A trapped particle with a non-parabolic dispersion

(a) A particle in three dimensions has the energy K + 4r², with ħ = 1 and K = 4p⁴ − 16p², where p is the size of its momentum. Enclose its lowest level, written 4E₀.
(b) As in (a), with K = 36p⁴ − 16p².

Bounds are rounded outwards (lower ones down, upper ones up). Gaps and percentages come from the rounded numbers as printed.

(a) In momentum space the trap acts as the kinetic energy and K as the potential. Renaming p as r and dividing by 4 gives H = −∇² + V. Here V = r⁴ − 4r². The ground state has no node, so work among radial states. Here ∇²ψ = ψ″ + 2ψ′/r, with weight r².

For real W(r), integrating ‖ψ′ + Wψ‖² by parts gives H = A†A + U, with A = d/dr + W and U = V + div W − W², where div W = W′ + 2W/r (it is enough to treat ψ that vanish near r = 0). As A†A ≥ 0, E₀ ≥ inf U, and a number lies under U if the difference can be written with no negative term.

With W = ar², U = (1 − a²)r⁴ − 4r² + 4ar, and inf U is largest near a = 0.551. For W = r²/2,
  div W = 2r and W² = r⁴/4
  U = 3r⁴/4 − 4r² + 2r
  U + 9/4 = 3r⁴/4 − 4r² + 2r + 9/4 = (r − 3/2)²(3r²/4 + 9r/4 + 47/48) + (1/12)(r − 3/4)² ≥ 0
so E₀ ≥ −9/4 = −2.25.

With W = br² + ar, U = (1 − b²)r⁴ − 2abr³ − (a² + 4)r² + 4br + 3a, and inf U is largest near a = −0.544 and b = 0.906. For W = 9r²/10 − r/2,
  div W = 18r/5 − 3/2 and W² = 81r⁴/100 − 9r³/10 + r²/4
  U = 19r⁴/100 + 9r³/10 − 17r²/4 + 18r/5 − 3/2
  U + 2123/1250 = (r − 8/5)²(19r²/100 + 377r/250 + 46/625) + (39/2500)(r − 4/5)² ≥ 0
so E₀ ≥ −2123/1250 > −1.70.

Upper bound. The mean energy of any trial state is at least E₀. The state ψ = e^(−ar²/2) has ⟨rⁿ⁺²⟩/⟨rⁿ⟩ = (n + 3)/(2a), and kinetic energy 3a/2. So ⟨H⟩ = 3a/2 + 15/(4a²) − 6/a, which has a minimum near a = 1.00, and a = 1 gives E₀ ≤ 3/2 + 15/4 − 6 = −3/4 = −0.75.

A more flexible state does better. Take ψ = (1 + 5r²/3)φ with φ = e^(−5r²/6), so that ψ′/φ = 5r/3 − 25r³/9. Averaging over the normalized φ², ⟨rⁿ⁺²⟩/⟨rⁿ⟩ = 3(n + 3)/10, so ⟨r²⟩ = 9/10, ⟨r⁴⟩ = 27/20, ⟨r⁶⟩ = 567/200 and ⟨r⁸⟩ = 15309/2000. Then
  norm = ⟨25r⁴/9 + 10r²/3 + 1⟩ = 15/4 + 3 + 1 = 31/4
  kinetic = ⟨625r⁶/81 − 250r⁴/27 + 25r²/9⟩ = 175/8 − 25/2 + 5/2 = 95/8
  potential = ⟨25r⁸/9 − 70r⁶/9 − 37r⁴/3 − 4r²⟩ = 1701/80 − 441/20 − 333/20 − 18/5 = −1683/80
and E₀ ≤ (95/8 − 1683/80)/(31/4) = −733/620 < −1.18.

So −1.70 ≤ E₀ ≤ −1.18, a gap of 19% of the zero-point energy (2.75). Numerically (uncertified) E₀ ≈ −1.248. On the same scale the lower bounds −2.25 and −1.70 miss it by 36% and 16%, and the upper bounds −0.75 and −1.18 by 18% and 2.5%.

(b) Here V = 9r⁴ − 4r².

With W = ar, U = 9r⁴ − (a² + 4)r² + 3a, and inf U is largest near a = 2.56. For W = 5r/2,
  div W = 15/2 and W² = 25r²/4
  U = 9r⁴ − 41r²/4 + 15/2
  U − 9/2 = 9r⁴ − 41r²/4 + 3 = 9(r² − 41/72)² + 47/576 ≥ 0
so E₀ ≥ 9/2 = 4.5.

With W = br² + a, U = (9 − b²)r⁴ − (2ab + 4)r² + 4br − a² + 2a/r, and inf U is largest near a = 0.575 and b = 2.82. For W = 14r²/5 + 29/50,
  div W = 56r/5 + 29/(25r) and W² = 196r⁴/25 + 406r²/125 + 841/2500
  U = 29r⁴/25 − 906r²/125 + 56r/5 − 841/2500 + 29/(25r)
  r(U − 233/40) = 29r⁵/25 − 906r³/125 + 56r²/5 − 30807r/5000 + 29/25 = (r − 1/2)²[(29/25)r(r − 1)² + (87/25)(r − 9/8)² + 73r/250 + 521/8000] + (1/16)(r − 4/5)² + 13r/5000 + 21/8000 ≥ 0
so E₀ ≥ 233/40 = 5.825.

With W = kr² + br + a, U = (9 − k²)r⁴ − 2bkr³ − (2ak + b² + 4)r² + (4k − 2ab)r + 3b − a² + 2a/r, and inf U is largest near a = 0.300, b = 0.626 and k = 2.42. For W = 5r²/2 + r/2 + 7/20,
  div W = 10r + 3/2 + 7/(10r) and W² = 25r⁴/4 + 5r³/2 + 2r² + 7r/20 + 49/400
  U = 11r⁴/4 − 5r³/2 − 6r² + 193r/20 + 551/400 + 7/(10r)
  r(U − 237/40) = 11r⁵/4 − 5r⁴/2 − 6r³ + 193r²/20 − 1819r/400 + 7/10 = (r − 2/5)²[(r − 1)²(11r/4 + 16/5) + 2(r − 303/400)² + 511/80000] + 9r/2000 + 21/6250 ≥ 0
so E₀ ≥ 237/40 = 5.925.

Upper bound. The state ψ = e^(−ar²/2) has ⟨rⁿ⁺²⟩/⟨rⁿ⟩ = (n + 3)/(2a), and kinetic energy 3a/2. So ⟨H⟩ = 3a/2 + 135/(4a²) − 6/a, which has a minimum near a = 3.18, and a = 3 gives E₀ ≤ 9/2 + 15/4 − 2 = 25/4 = 6.25.

A more flexible state does better. Take ψ = (1 + 4r²/3)φ with φ = e^(−9r²/4), so that ψ′/φ = −6r³ − 11r/6. Averaging over the normalized φ², ⟨rⁿ⁺²⟩/⟨rⁿ⟩ = (n + 3)/9, so ⟨r²⟩ = 1/3, ⟨r⁴⟩ = 5/27, ⟨r⁶⟩ = 35/243 and ⟨r⁸⟩ = 35/243. Then
  norm = ⟨16r⁴/9 + 8r²/3 + 1⟩ = 80/243 + 8/9 + 1 = 539/243
  kinetic = ⟨36r⁶ + 22r⁴ + 121r²/36⟩ = 140/27 + 110/27 + 121/108 = 1121/108
  potential = ⟨16r⁸ + 152r⁶/9 − 5r⁴/3 − 4r²⟩ = 560/243 + 5320/2187 − 25/81 − 4/3 = 6769/2187
and E₀ ≤ (1121/108 + 6769/2187)/(539/243) < 6.075.

So 5.925 ≤ E₀ ≤ 6.075, a gap of 2.3% of the zero-point energy (6.50). Numerically (uncertified) E₀ ≈ 6.0578. On the same scale the lower bounds 4.500, 5.825 and 5.925 miss it by 24%, 3.6% and 2.0%, and the upper bounds 6.250 and 6.075 by 3.0% and 0.26%.